Completing the square for a sextic potential in three dimensions

(a) A particle in three dimensions has H = −∇² + V with V = r⁶ + r⁴/4 + 2r² (ħ²/2m = 1). E₀ is its lowest energy with angular momentum ℓ = 3. Bound E₀ from below by factorizing H, and from above by a trial state.
(b) As in (a), with V = r⁶ + 2r⁴ + 2r².
(c) As in (a), with V = r⁶ + 9r⁴ + 2r².

Bounds are rounded outwards (lower ones down, upper ones up). Gaps, and the percentages by which bounds miss, come from the rounded numbers as printed.

(a) Writing ψ = r³Yf(r), with Y a spherical harmonic, makes f a radial function in 9 dimensions, with ∇²f = f″ + 8f′/r and weight r⁸.

For real W(r), integrating ‖f′ + Wf‖² by parts gives H = A†A + U, with A = d/dr + W and U = V + div W − W², where div W = W′ + 8W/r (it is enough to treat f that vanish near r = 0). As A†A ≥ 0, E₀ ≥ inf U, and a number lies under U if the difference can be written with no negative term.

With W = ar, U = r⁶ + r⁴/4 + (2 − a²)r² + 9a, and inf U is largest near a = 3.05. For W = 3r,
  div W = 27 and W² = 9r²
  U = r⁶ + r⁴/4 − 7r² + 27
  U − 163/8 = r⁶ + r⁴/4 − 7r² + 53/8 = (r² − 3/2)²(r² + 9/4) + (r² − 5/4)² ≥ 0
so E₀ ≥ 163/8 = 20.375.

Upper bound. The mean energy of any trial state is at least E₀. The state f = e^(−ar²/2) has ⟨rⁿ⁺²⟩/⟨rⁿ⟩ = (n + 9)/(2a), and kinetic energy 9a/2. So ⟨H⟩ = 9a/2 + 1287/(8a³) + 99/(16a²) + 9/a, which has a minimum near a = 3.44, and a = 7/2 gives E₀ ≤ 63/4 + 1287/343 + 99/196 + 18/7 = 15489/686 < 22.579.

A more flexible state does better. Take f = (1 + 3r²)φ with φ = e^(−9r²/4), so that f′/φ = 3r/2 − 27r³/2. Averaging over the normalized φ², ⟨rⁿ⁺²⟩/⟨rⁿ⟩ = (n + 9)/9, so ⟨r²⟩ = 1, ⟨r⁴⟩ = 11/9, ⟨r⁶⟩ = 143/81, ⟨r⁸⟩ = 715/243 and ⟨r¹⁰⟩ = 12155/2187. Then
  norm = ⟨9r⁴ + 6r² + 1⟩ = 11 + 6 + 1 = 18
  kinetic = ⟨729r⁶/4 − 81r⁴/2 + 9r²/4⟩ = 1287/4 − 99/2 + 9/4 = 549/2
  potential = ⟨9r¹⁰ + 33r⁸/4 + 41r⁶/2 + 49r⁴/4 + 2r²⟩ = 12155/243 + 7865/324 + 5863/162 + 539/36 + 2 = 61945/486
and E₀ ≤ (549/2 + 61945/486)/18 = 48838/2187 < 22.332.

So 20.375 ≤ E₀ ≤ 22.332, a gap of 8.8% of the height above the bottom of the well. Numerically (uncertified) E₀ ≈ 22.2777. On the same scale the lower bound misses it by 8.5%, and the upper bounds 22.579 and 22.332 by 1.4% and 0.24%. In the numerical state, ⟨A†A⟩ makes up 19% of E₀ − 163/8 and ⟨U − 163/8⟩ the other 81%.

(b) With W = ar, U = r⁶ + 2r⁴ + (2 − a²)r² + 9a, and inf U is largest near a = 3.49. For W = 7r/2,
  div W = 63/2 and W² = 49r²/4
  U = r⁶ + 2r⁴ − 41r²/4 + 63/2
  U − 71/3 = r⁶ + 2r⁴ − 41r²/4 + 47/6 = r²(r² − 3/2)² + 5(r² − 5/4)² + 1/48 ≥ 0
so E₀ ≥ 71/3 > 23.666.

Upper bound. The state f = e^(−ar²/2) has ⟨rⁿ⁺²⟩/⟨rⁿ⟩ = (n + 9)/(2a), and kinetic energy 9a/2. So ⟨H⟩ = 9a/2 + 1287/(8a³) + 99/(2a²) + 9/a, which has a minimum near a = 3.86, and a = 4 gives E₀ ≤ 18 + 1287/512 + 99/32 + 9/4 = 13239/512 < 25.858.

A more flexible state does better. Take f = (1 + 2r²)φ with φ = e^(−5r²/2), so that f′/φ = −10r³ − r. Averaging over the normalized φ², ⟨rⁿ⁺²⟩/⟨rⁿ⟩ = (n + 9)/10, so ⟨r²⟩ = 9/10, ⟨r⁴⟩ = 99/100, ⟨r⁶⟩ = 1287/1000, ⟨r⁸⟩ = 3861/2000 and ⟨r¹⁰⟩ = 65637/20000. Then
  norm = ⟨4r⁴ + 4r² + 1⟩ = 99/25 + 18/5 + 1 = 214/25
  kinetic = ⟨100r⁶ + 20r⁴ + r²⟩ = 1287/10 + 99/5 + 9/10 = 747/5
  potential = ⟨4r¹⁰ + 12r⁸ + 17r⁶ + 10r⁴ + 2r²⟩ = 65637/5000 + 11583/500 + 21879/1000 + 99/10 + 9/5 = 174681/2500
and E₀ ≤ (747/5 + 174681/2500)/(214/25) < 25.616.

So 23.666 ≤ E₀ ≤ 25.616, a gap of 7.6% of the height above the bottom of the well. Numerically (uncertified) E₀ ≈ 25.5723. On the same scale the lower bound misses it by 7.5%, and the upper bounds 25.858 and 25.616 by 1.1% and 0.17%. In the numerical state, ⟨A†A⟩ makes up 14% of E₀ − 71/3 and ⟨U − 71/3⟩ the other 86%.

(c) With W = ar, U = r⁶ + 9r⁴ + (2 − a²)r² + 9a, and inf U is largest near a = 4.69. For W = 5r,
  div W = 45 and W² = 25r²
  U = r⁶ + 9r⁴ − 23r² + 45
  U − 255/8 = r⁶ + 9r⁴ − 23r² + 105/8 = (r² − 1)²(r² + 3) + 8(r² − 9/8)² ≥ 0
so E₀ ≥ 255/8 = 31.875.

Upper bound. The state f = e^(−ar²/2) has ⟨rⁿ⁺²⟩/⟨rⁿ⟩ = (n + 9)/(2a), and kinetic energy 9a/2. So ⟨H⟩ = 9a/2 + 1287/(8a³) + 891/(4a²) + 9/a, which has a minimum near a = 5.07, and a = 5 gives E₀ ≤ 45/2 + 1287/1000 + 891/100 + 9/5 = 34497/1000 = 34.497.

A more flexible state does better. Take f = (1 + 13r²/6)φ with φ = e^(−13r²/4), so that f′/φ = −169r³/12 − 13r/6. Averaging over the normalized φ², ⟨rⁿ⁺²⟩/⟨rⁿ⟩ = (n + 9)/13, so ⟨r²⟩ = 9/13, ⟨r⁴⟩ = 99/169, ⟨r⁶⟩ = 99/169, ⟨r⁸⟩ = 1485/2197 and ⟨r¹⁰⟩ = 25245/28561. Then
  norm = ⟨169r⁴/36 + 13r²/3 + 1⟩ = 11/4 + 3 + 1 = 27/4
  kinetic = ⟨28561r⁶/144 + 2197r⁴/36 + 169r²/36⟩ = 1859/16 + 143/4 + 13/4 = 2483/16
  potential = ⟨169r¹⁰/36 + 559r⁸/12 + 889r⁶/18 + 53r⁴/3 + 2r²⟩ = 2805/676 + 21285/676 + 9779/338 + 1749/169 + 18/13 = 12895/169
and E₀ ≤ (2483/16 + 12895/169)/(27/4) = 208649/6084 < 34.295.

So 31.875 ≤ E₀ ≤ 34.295, a gap of 7.1% of the height above the bottom of the well. Numerically (uncertified) E₀ ≈ 34.2623. On the same scale the lower bound misses it by 7.0%, and the upper bounds 34.497 and 34.295 by 0.69% and 0.095%. In the numerical state, ⟨A†A⟩ makes up 7% of E₀ − 255/8 and ⟨U − 255/8⟩ the other 93%.